Bounds from concavity in the Hubbard model on a chain with four-rings, hexagons and five sites per cell at n = 3/10

Spin-½ electrons move on an infinite one-dimensional lattice with sites A, B, C, D and E in each cell. Each cell's bonds, with the far end's cell offset in brackets, are of four types:
  α: A–D
  β: B–C, C–E
  γ: B–D, E–D(1)
  δ: B–C(1), C–E(1)
Coordination numbers are 1 for A, 3 for B, D and E, and 4 for C.

  H = −Σ_bonds t T_ij + Σ_sites U d_i,

with T_ij = Σ_σ (c†_iσ c_jσ + h.c.), n_i = n_i↑ + n_i↓ and d_i = n_i↑ n_i↓. Here t = 1 and U = 3. There are n = 3/10 electrons per site, or 3/2 per cell, and e is the ground-state energy per site. What do energy bounds at other values of U prove about w = ⟨∂H/∂U⟩ per site, in any ground state at U = 3?

Bounds on e and w are rounded outwards (lower ones down, upper ones up). Gaps come from the printed numbers.

Here w = 0.2⟨d_i on A⟩ + 0.4⟨d_i on B and E⟩ + 0.2⟨d_i on C⟩ + 0.2⟨d_i on D⟩, averaged over equivalent terms. The ground state at U = 3 is a trial state at any other U, so e(U) ≤ e(3) + (U − 3)w. A lower bound at a larger U therefore limits w from below, and one at a smaller U from above.

Lower bounds come from Anderson's argument. In a symmetry-averaged state equivalent terms have equal means, so one cell of H − μ Σ n_i has the same mean as any cluster operator h with the same total coefficient for each type of term. That mean is at least the lowest level of h over all particle numbers, or the sum of these if several clusters share h. The equivalent sites are B ~ E. The coefficients are optimized on the sites B0 C0 D0 C1 (I) and E0 A1 B1 D1 (II), and then on B0 C0 E0 A1 B1 C1 D1 E1, there with T_ij and S_i·S_j allowed on further pairs (S_i the spin at i), in 5 s a point. Sites are named by position, so B1 is site B of cell 1. Upper bounds are from matrix-product states of bond dimension up to 56. The gap between the two is given relative to the energy that the upper bound gains over uncorrelated sites, filled at random so as to minimize just the on-site terms. These have energy 0.

At U = 3, with sites numbered from 1 as listed, the coefficients on four sites, at μ = −2.62, round to
  h on I = −2 T_12 − 2 T_13 − 2 T_14 + 6 d_1 + 1.5 d_2 + 1.5 d_4 + 3.04 d_3 + 5.24 n_1 + 1.31 n_2 + 1.31 n_4 + 2.24 n_3.
  h on II = −T_24 + 3 d_2 − 0.04 d_4 + 2.62 n_2 + 0.38 n_4.
With 0, 1, 2, … electrons the lowest levels are about 0.00, −0.536, −0.536, 1.20, 3.65, 6.35, 10.69, 19.64, 32.24 on I; 0.000, −0.001, −0.004, −0.004, −0.004, −0.004, −0.004, 3.16, 8.96 on II. The proved minima give e ≥ [−0.5362 − 0.0043 − 2.62 × 1.5]/5 ≥ −0.895. A separate certificate, not shown, has less rounded coefficients, and its own minima over all particle numbers give −0.894.

At U = 6, the coefficients on four sites, at μ = −2.27, round to
  h on I = −2 T_12 − 2 T_13 − 2 T_14 + 12 d_1 + 3 d_2 + 3 d_4 + 6.09 d_3 + 4.54 n_1 + 1.13 n_2 + 1.14 n_4 + 1.83 n_3.
  h on II = −T_24 + 6 d_2 − 0.09 d_4 + 2.27 n_2 + 0.44 n_4.
The levels are about 0.00, −0.887, −0.889, 0.88, 3.62, 7.53, 13.61, 23.82, 41.37 on I; 0.000, −0.0004, −0.003, −0.003, −0.003, −0.003, −0.003, 2.94, 11.33 on II. The proved minima give e ≥ [−0.8891 − 0.0028 − 2.27 × 1.5]/5 ≥ −0.860. A separate certificate with less rounded coefficients gives −0.859.

The table's other lower bounds, including all those on 8 sites, come from separate certificates that are not shown. Unless stated otherwise, what follows uses the better lower bound in each row.
U | lower bound, 4 sites | lower bound, 8 sites | upper bound | gap
0 | −0.959 | −0.854 | – | –
0.75 | −0.939 | −0.837 | – | –
1.5 | −0.921 | −0.823 | −0.703 | 17%
2.25 | −0.906 | −0.812 | – | –
3 | −0.894 | −0.804 | −0.684 | 18%
4.5 | −0.874 | −0.790 | – | –
6 | −0.859 | −0.781 | −0.663 | 18%
9 | −0.839 | −0.769 | – | –
12 | −0.827 | −0.762 | – | –

The chords from U = 3 are:
  to 0: w ≤ (−0.684 + 0.854)/3 ≤ 0.057
  to 0.75: w ≤ (−0.684 + 0.837)/2.25 ≤ 0.068
  to 1.5: w ≤ (−0.684 + 0.823)/1.5 ≤ 0.093
  to 2.25: w ≤ (−0.684 + 0.812)/0.75 ≤ 0.171
  to 4.5: w ≥ (−0.790 + 0.684)/1.5 ≥ −0.071
  to 6: w ≥ (−0.781 + 0.684)/3 ≥ −0.033
  to 9: w ≥ (−0.769 + 0.684)/6 ≥ −0.015
  to 12: w ≥ (−0.762 + 0.684)/9 ≥ −0.009
So −0.009 ≤ w ≤ 0.057, from U = 12 and 0. The trial state has 0.010 (uncertified). With four sites the range is −0.016 to 0.092. The short chord to 4.5 is not the best, and over so small a step the gap 0.12 amounts to 0.080 in w. The lower limit adds nothing to the obvious w ≥ 0.

At U = 1.5 the best chords go to 12 and 0: w ≥ (−0.762 + 0.703)/10.5 ≥ −0.006 and w ≤ (−0.703 + 0.854)/1.5 ≤ 0.101, against 0.016 in the trial state.
At U = 6 the best chords go to 12 and 0: w ≥ (−0.762 + 0.663)/6 ≥ −0.017 and w ≤ (−0.663 + 0.854)/6 ≤ 0.032, against 0.005 in the trial state.
These two ranges overlap, so they do not prove that w changes at all. Concavity also fills in the table: e(3.75) is at least the average of −0.804 and −0.790, so at least −0.797, and at most −0.684 + 0.75 × (0.057) ≤ −0.641.